Hydrogen in a spherical cavity with a harmonic potential: local-energy bounds

In atomic units, H = −½∇² − 1/r + 0.00125r² acts in the 3D continuum region r < 10, with ψ = 0 at r = 10. Bound E, the lowest level with ℓ = 1, from both sides. Levels are counted within that sector.

Bounds, including intermediate ones, are rounded outwards (lower ones down, upper ones up). Gaps and shortfalls come from the printed numbers.

The term 0.00125r² is at least 0. Removing the wall at r = 10 lowers every level, to the Coulomb level n = 1 + 1 = 2, so E ≥ −1²/(2·2²) = −0.1250. The tangent 1/r ≤ (35/32)/r² + 8/35 turns the empty cavity's Bessel order 3/2 into 1/4. That function's first positive zero exceeds 2.78, so E ≥ 2.78²/200 − 8/35 ≥ −0.1900.

Put r = 10x and write the radial function as r f(x). On 0 < x < 1,
  Hf = [−x f″ − 4f′ − (20 − 25x³)f]/(200x).
The boundary condition is f(1) = 0. If f > 0 inside, E lies between the extremes of the local energy e = Hf/f (Barta). For e to stay finite, f needs f′(0) = −5f(0) (the cusp) and f″(1) = −4f′(1).

For f = a₀ + a₁x + a₂x² + a₃x³ that means 5a₀ + a₁ = 0, a₀ + a₁ + a₂ + a₃ = 0 and 2a₁ + 5a₂ + 9a₃ = 0, so f = 2 − 10x + 13x² − 5x³ = (1 − x)(2 − 8x + 5x²). It has a zero between 0 and 1/2, since f(1/2) = −3/8, and gives no bound.

Degree 7 allows:
  f = (1 − x)(44 − 176x + 335x² − 385x³ + 277x⁴ − 115x⁵ + 21x⁶) = 44 − 220x + 511x² − 720x³ + 662x⁴ − 392x⁵ + 136x⁶ − 21x⁷,
  f′ = −220 + 1022x − 2160x² + 2648x³ − 1960x⁴ + 816x⁵ − 147x⁶,
  f″ = 1022 − 4320x + 7944x² − 7840x³ + 4080x⁴ − 882x⁵,
  200x·Hf = −710x + 2740x² − 3036x³ − 3060x⁴ + 13271x⁵ − 19250x⁶ + 16970x⁷ − 9800x⁸ + 3400x⁹ − 525x¹⁰,
  e = (−710 + 2030x − 1006x² − 4066x³ + 9205x⁴ − 10045x⁵ + 6925x⁶ − 2875x⁷ + 525x⁸)/(8800 − 35200x + 67000x² − 77000x³ + 55400x⁴ − 23000x⁵ + 4200x⁶).
Expand both polynomials in x^j(1 − x)^(8 − j):
j | numerator | denominator | ratio
0 | −710 | 8800 | −0.0807
1 | −3650 | 35200 | −0.1037
2 | −6676 | 67000 | −0.0996
3 | −7232 | 78600 | −0.0920
4 | −4865 | 59400 | −0.0819
5 | −2715 | 29400 | −0.0923
6 | −980 | 9800 | −0.1000
7 | −176 | 2000 | −0.0880
8 | −17 | 200 | −0.0850
The denominators are positive, so f has no other zero and e is a weighted mean of the ratios. Rows 1 and 0, rounded outwards, prove −0.1037 ≤ E ≤ −0.0806. Subdivision sharpens that to −0.0955 ≤ E ≤ −0.0806, with e least near x = 0.32.

Degree 9 allows:
  f = (1 − x)(135 − 540x + 1060x² − 1386x³ + 1376x⁴ − 1057x⁵ + 583x⁶ − 199x⁷ + 31x⁸) = 135 − 675x + 1600x² − 2446x³ + 2762x⁴ − 2433x⁵ + 1640x⁶ − 782x⁷ + 230x⁸ − 31x⁹,
  f′ = −675 + 3200x − 7338x² + 11048x³ − 12165x⁴ + 9840x⁵ − 5474x⁶ + 1840x⁷ − 279x⁸,
  f″ = 3200 − 14676x + 33144x² − 48660x³ + 49200x⁴ − 32844x⁵ + 12880x⁶ − 2232x⁷,
  200x·Hf = −2500x + 12028x² − 25041x³ + 25205x⁴ + 100x⁵ − 39210x⁶ + 64450x⁷ − 62077x⁸ + 41620x⁹ − 19550x¹⁰ + 5750x¹¹ − 775x¹²,
  e = (−2500 + 9528x − 15513x² + 9692x³ + 9792x⁴ − 29418x⁵ + 35032x⁶ − 27045x⁷ + 14575x⁸ − 4975x⁹ + 775x¹⁰)/(27000 − 108000x + 212000x² − 277200x³ + 275200x⁴ − 211400x⁵ + 116600x⁶ − 39800x⁷ + 6200x⁸).
Expand both polynomials in x^j(1 − x)^(10 − j):
j | numerator | denominator | ratio
0 | −2500 | 27000 | −0.09259
1 | −15472 | 162000 | −0.09551
2 | −42261 | 455000 | −0.09288
3 | −71404 | 770800 | −0.09264
4 | −81376 | 868800 | −0.09366
5 | −65334 | 686600 | −0.09516
6 | −36340 | 387600 | −0.09376
7 | −14413 | 154600 | −0.09323
8 | −3992 | 42200 | −0.09460
9 | −678 | 7200 | −0.09417
10 | −57 | 600 | −0.09500
Rows 1 and 0 prove −0.09551 ≤ E ≤ −0.09259.

The next level in the sector is Δ ≈ 0.188 higher. Polynomials fitted to flatten e about a numerical solution's energy, checked exactly, give:
degree | lower | upper | gap/Δ | seconds
5 | −0.16 | −0.01 | 0.80 | 0.008
7 | −0.0969 | −0.0899 | 0.037 | 0.009
9 | −0.09384 | −0.09355 | 0.0015 | 0.02
11 | −0.0937051 | −0.0936978 | 3.9e-5 | 0.02
14 | −0.093701512 | −0.093701483 | 1.5e-7 | 0.03

At E ≈ −0.09370 the eigenfunction's series begins 1 − 5x + 11.9x² − 18.4x³ + 22.0x⁴ − 22.7x⁵, and f/135 begins 1 − 5x + 11.9x² − 18.1x³ + 20.5x⁴ − 18.0x⁵. The printed f of degree 9 has ⟨r⟩ ≈ 4.027, against 4.029 for the eigenfunction (both uncertified). Its bounds are 0.016 Δ apart, while its mean energy is only 3.7e-7 Δ above E (from unrounded values). The comparison bounds fall short of the best upper bound by 0.17 Δ (free atom) and 0.51 Δ (inverse-square tangent).

The sector's lowest level of H + g/r is concave in g, with slope ⟨1/r⟩. Local-energy bounds put it above −0.090732 at g = 0.01, above −0.096688 at g = −0.01 and below −0.093701 at g = 0. The two chords give 0.2969 ≤ ⟨1/r⟩ ≤ 0.2987.